Anticommuting sets for the Ising model in a tilted field on an open chain of four sites

Each site has a spin ½ with Pauli matrices X, Y, Z, and a string is a product of these. Enclose the lowest eigenvalue E₀ of
  (a) H = Z₁Z₂ + 3Z₂Z₃ + Z₃Z₄ − 2X₁ − 2X₂ − 2X₃ − 2X₄ − Z₁ − Z₂ − Z₃ − Z₄
  (b) H = −3Z₁Z₂ − 3Z₂Z₃ − 3Z₃Z₄ − X₁ − X₂ − X₃ − X₄ − Z₁ − Z₂ − Z₃ − Z₄

Bounds are rounded outwards (lower ones down, upper ones up). Percentages come from the rounded numbers as printed.

(a) Giving each term its own lowest eigenvalue, E₀ ≥ −17. These terms anticommute:
  Z₁Z₂ with X₁, X₂
  Z₂Z₃ with X₂, X₃
  Z₃Z₄ with X₃, X₄
  X₁ with Z₁
  X₂ with Z₂
  X₃ with Z₃
  X₄ with Z₄
A sum Σ aP of mutually anticommuting strings squares to Σ a², so it is at least −√(Σ a²). Splitting the terms into such groups,
  −2X₁ − Z₁ ≥ −√(4 + 1) = −√5
  −2X₂ − Z₂ ≥ −√(4 + 1) = −√5
  −2X₃ + 3Z₂Z₃ ≥ −√(4 + 9) = −√13
  −2X₄ − Z₄ ≥ −√(4 + 1) = −√5
  Z₁Z₂ − Z₃ + Z₃Z₄ ≥ −3 (term by term)
and E₀ ≥ −3 − 3√5 − √13 ≥ −13.3138.

Putting a = ⟨P⟩ gives Σ⟨P⟩² ≤ 1 on any such set. These inequalities can be added with weights, even where the sets overlap. The weighted sets
  2 × {X₁, Z₁}
  2 × {X₂, Z₂}
  2 × {Z₁Z₂, X₁}
  2 × {X₃, Z₃}
  3 × {Z₂Z₃, X₂}
  3 × {Z₂Z₃, X₃}
  2 × {X₄, Z₄}
  2 × {Z₃Z₄, X₄}
add up to 2⟨Z₁Z₂⟩² + 6⟨Z₂Z₃⟩² + 2⟨Z₃Z₄⟩² + 4⟨X₁⟩² + 5⟨X₂⟩² + 5⟨X₃⟩² + 4⟨X₄⟩² + 2⟨Z₁⟩² + 2⟨Z₂⟩² + 2⟨Z₃⟩² + 2⟨Z₄⟩² ≤ 18. By Cauchy–Schwarz, with each squared coupling divided by its coefficient in that sum,
  ⟨H⟩² ≤ 18·(1/2 + 9/6 + 1/2 + 4/4 + 4/5 + 4/5 + 4/4 + 1/2 + 1/2 + 1/2 + 1/2) = 729/5,
so E₀ ≥ −27√5/5 ≥ −12.0748.

For an upper bound, take these blocks side by side (unnormalized, with Z = 1 on ↑):
  4|↑↑↑⟩ + 6|↑↑↓⟩ + 7|↑↓↑⟩ + 3|↑↓↓⟩ + 3|↓↑↑⟩ + 5|↓↑↓⟩ + 3|↓↓↑⟩ + 2|↓↓↓⟩ on sites 1, 2 and 3, with ⟨X₁⟩ = 138/157, ⟨Z₁⟩ = 63/157, ⟨X₂⟩ = 130/157, ⟨Z₂⟩ = 15/157, ⟨X₃⟩ = 132/157, ⟨Z₃⟩ = 9/157, ⟨Z₁Z₂⟩ = −27/157, ⟨Z₂Z₃⟩ = −81/157
  3|↑⟩ + 2|↓⟩ on site 4, with ⟨X₄⟩ = 12/13, ⟨Z₄⟩ = 5/13
A term's mean is the product of its parts' means in the blocks. This gives ⟨H⟩ = −27/157 + 3·(−81/157) + (9/157)·(5/13) − 2·(138/157) − 2·(130/157) − 2·(132/157) − 2·(12/13) − 63/157 − 15/157 − 9/157 − 5/13 ≤ −9.5781.

Hence −12.0748 ≤ E₀ ≤ −9.5781, a gap of 26% of the trial energy's depth below the spectrum's mean (at 0). Numerically (uncertified) E₀ ≈ −9.7316, so the lower bound has 94% of the slack. In the numerical ground state the sets have Σ⟨P⟩² ≈ 0.94, 0.60, 0.84, 0.60, 0.96, 0.96, 0.94, 0.84. Equality in the bound would need, among other things, ⟨Z₂⟩ ≈ 0.75, ⟨Z₃⟩ ≈ 0.75 and ⟨Z₁Z₂⟩ ≈ −0.75, where that state has 0.06, 0.06 and −0.21.

(b) Term by term, E₀ ≥ −17. Grouping the terms,
  −X₁ − Z₁ ≥ −√(1 + 1) = −√2
  −X₂ − 3Z₁Z₂ ≥ −√(1 + 9) = −√10
  −X₃ − 3Z₂Z₃ ≥ −√(1 + 9) = −√10
  −X₄ − 3Z₃Z₄ ≥ −√(1 + 9) = −√10
  −Z₂ − Z₃ − Z₄ ≥ −3 (term by term)
and E₀ ≥ −3 − √2 − 3√10 ≥ −13.9011.

The weighted sets
  2 × {X₁, Z₁}
  2 × {X₂, Z₂}
  4 × {Z₁Z₂, X₁}
  2 × {Z₁Z₂, X₂}
  2 × {X₃, Z₃}
  3 × {Z₂Z₃, X₂}
  3 × {Z₂Z₃, X₃}
  2 × {X₄, Z₄}
  2 × {Z₃Z₄, X₃}
  5 × {Z₃Z₄, X₄}
add up to 6⟨Z₁Z₂⟩² + 6⟨Z₂Z₃⟩² + 7⟨Z₃Z₄⟩² + 6⟨X₁⟩² + 7⟨X₂⟩² + 7⟨X₃⟩² + 7⟨X₄⟩² + 2⟨Z₁⟩² + 2⟨Z₂⟩² + 2⟨Z₃⟩² + 2⟨Z₄⟩² ≤ 27. By Cauchy–Schwarz,
  ⟨H⟩² ≤ 27·(9/6 + 9/6 + 9/7 + 1/6 + 1/7 + 1/7 + 1/7 + 1/2 + 1/2 + 1/2 + 1/2) = 2601/14,
so E₀ ≥ −51√14/14 ≥ −13.6304.

For an upper bound, take these blocks side by side:
  7|↑⟩ + |↓⟩ on site 1, with ⟨X₁⟩ = 7/25, ⟨Z₁⟩ = 24/25
  |↑↑⟩ on sites 2 and 3, with ⟨X₂⟩ = ⟨X₃⟩ = 0, ⟨Z₂⟩ = ⟨Z₃⟩ = ⟨Z₂Z₃⟩ = 1
  7|↑⟩ + |↓⟩ on site 4, with ⟨X₄⟩ = 7/25, ⟨Z₄⟩ = 24/25
This gives ⟨H⟩ = −3·(24/25) − 3 − 3·(24/25) − 7/25 − 7/25 − 24/25 − 1 − 1 − 24/25 = −13.24.

Hence −13.6304 ≤ E₀ ≤ −13.24, a gap of 2.9% of the trial energy's depth below the spectrum's mean (at 0). Numerically E₀ ≈ −13.3930, so the lower bound has 61% of the slack. In the ground state the sets have Σ⟨P⟩² ≈ 1.00, 1.00, 0.98, 0.94, 1.00, 0.98, 0.98, 1.00, 0.94, 0.98. Equality in the bound would need, among other things, ⟨X₂⟩ ≈ 0.28, ⟨X₃⟩ ≈ 0.28 and ⟨Z₁Z₂⟩ ≈ 0.99, where that state has 0.15, 0.15 and 0.96.